The second electron miniband of a nonpolar ZnO/MgZnO superlattice with seven layers in 8.9 nm

At zero in-plane momentum, an electron's envelope u(z) has H = −(d/dz) p (d/dz) + V, with p = (38.1/m) meV nm² for a relative mass m. These model layers repeat without end:

layer | material | d (nm) | V (meV) | m
1 | Mg0.3Zn0.7O | 0.5 | 420 | 0.3
2 | ZnO | 1.5 | 0 | 0.24
3 | Mg0.1Zn0.9O | 0.5 | 140 | 0.26
4 | Mg0.3Zn0.7O | 1.2 | 420 | 0.3
5 | Mg0.1Zn0.9O | 2 | 140 | 0.26
6 | Mg0.3Zn0.7O | 1.2 | 420 | 0.3
7 | ZnO | 2 | 0 | 0.24

Enclose miniband 2 for all Bloch vectors, in meV.

All bounds are rounded outwards (lower ones down, upper ones up). Widths, gaps and percentages come from the printed bounds.

A free (Neumann) cut lets u jump, so it can only lower the levels. A hard (Dirichlet) one forces u = 0, and can only raise them. Neither leaves any dependence on the Bloch vector. Cutting all seven interfaces leaves boxes with levels V + p(jπ/d)², from j = 0 if free and j = 1 if hard. Here p ≈ 127.0, 158.75, 146.54, 127.0, 146.54, 127.0, 158.75 and pπ²/d² ≈ 5014, 696.4, 5785, 870.4, 361.6, 870.4, 391.7. Rounded outwards, the free levels start 0, 0, 140 and the hard ones 392, 502, 697.

Cutting through the middles of layers 1, 4 and 6 leaves three wells.

between layers | lowest free levels ≥ | lowest hard levels ≤
1 and 4 | 105.9, 435.7 | 219.3, 824.3
4 and 6 | 221.4 | 290.1
6 and 1 | 88.8, 404.5 | 194.8, 782.2

Sorted, these put miniband 2 in [105.9, 219.3] and miniband 3 above 221.4, which proves a gap between them.

Each level is certified by a count. A layer's solution with end values u and w gives ⟨H − E⟩ = a(u² + w²) − 2buw, where q = √(|E − V|/p), a = pq cot qd and b = pq/sin qd (hyperbolic if E < V). Adding these forms gives an exact Schur complement, a cyclic matrix in which neighbouring interfaces couple by −b (the last by +b if u is antiperiodic). So the levels below E number Σ ⌊qd/π⌋, over layers with E > V, plus that matrix's negative pivots (Wittrick–Williams).

By Floquet theory the bottom of miniband 2 is the second antiperiodic level. At E = 181.7, with p and q unrounded in the later columns:

layer | E − V | q | qd | a | b
1 | −238.3 | 1.3698 | 0.685 | 292.528 | 235.177
2 | 181.7 | 1.0698 | 1.605 | −5.772 | 169.936
3 | 41.7 | 0.5334 | 0.267 | 286.094 | 296.581
4 | −238.3 | 1.3698 | 1.644 | 187.464 | 69.846
5 | 41.7 | 0.5334 | 1.067 | 43.102 | 89.266
6 | −238.3 | 1.3698 | 1.644 | 187.464 | 69.846
7 | 181.7 | 1.0698 | 2.140 | −108.595 | 201.588

From the interface before layer 1, the diagonal is 183.933, 286.756, 280.322, 473.558, 230.566, 230.566, 78.869 and the corner entry 201.588. These rounded entries have pivots 184, −13.9, 2352, 436, 219, 194, 0.55, of the same signs as the exact ones, so the count is 0 + 1 = 1 and the bottom is above 181.7.

The top of miniband 2 is the second periodic level. At E = 187.1:

layer | E − V | q | qd | a | b
1 | −232.9 | 1.3542 | 0.677 | 291.680 | 235.582
2 | 187.1 | 1.0856 | 1.628 | −9.945 | 172.630
3 | 47.1 | 0.5669 | 0.283 | 285.185 | 297.039
4 | −232.9 | 1.3542 | 1.625 | 185.857 | 70.460
5 | 47.1 | 0.5669 | 1.134 | 38.800 | 91.692
6 | −232.9 | 1.3542 | 1.625 | 185.857 | 70.460
7 | 187.1 | 1.0856 | 2.171 | −118.021 | 208.881

From the interface before layer 1, the diagonal is 173.659, 281.735, 275.240, 471.042, 224.657, 224.657, 67.836 and the corner entry −208.881. These rounded entries have pivots 174, −37.9, 1063, 388, 212, 185, −0.19, of the same signs as the exact ones, so the count is 0 + 2 = 2 and the top is below 187.1.

Bisecting on the same count gives the levels for each choice of cut:

cut at | bottom ≥ | top ≤ | excess over the last row's width | time
every interface | 0 | 502 | 9354% | –
every barrier | 105.9 | 219.3 | 2036% | 0.3 s
middle of layer 1 only | 111.9 | 197.6 | 1514% | 94 ms on average
middle of layer 2 only | 130 | 250 | 2160% | –
middle of layer 3 only | 153.9 | 247.6 | 1665% | –
middle of layer 4 only | 177.7 | 195.1 | 228% | –
middle of layer 5 only | 181.77 | 187.08 | none to these digits | –
middle of layer 6 only | 177.7 | 196.3 | 250% | –
middle of layer 7 only | 131 | 250 | 2141% | –
no cut | 181.77 | 187.08 | – | 77 ms

The free cut in layer 1 loses about 70 at the bottom. Adding γu² just after it and subtracting γu² just before it changes nothing in the uncut crystal, but makes the bound 173.49 at γ = 510, 181.75 at γ = 1000 and 176.65 at γ = 2000 meV nm. These γ are chosen from the uncut crystal's edge state, as about half, once and twice its p(du/dz)/u ≈ 1025 there.

With no cut, the bottom is also at most 181.78 and the top at least 187.07, so the width lies in [5.29, 5.31]. Miniband 1 ends in [103.84, 103.85], so the gap below lies in [77.92, 77.94]. Miniband 3 starts in [250.68, 250.69], so the gap above lies in [63.60, 63.62].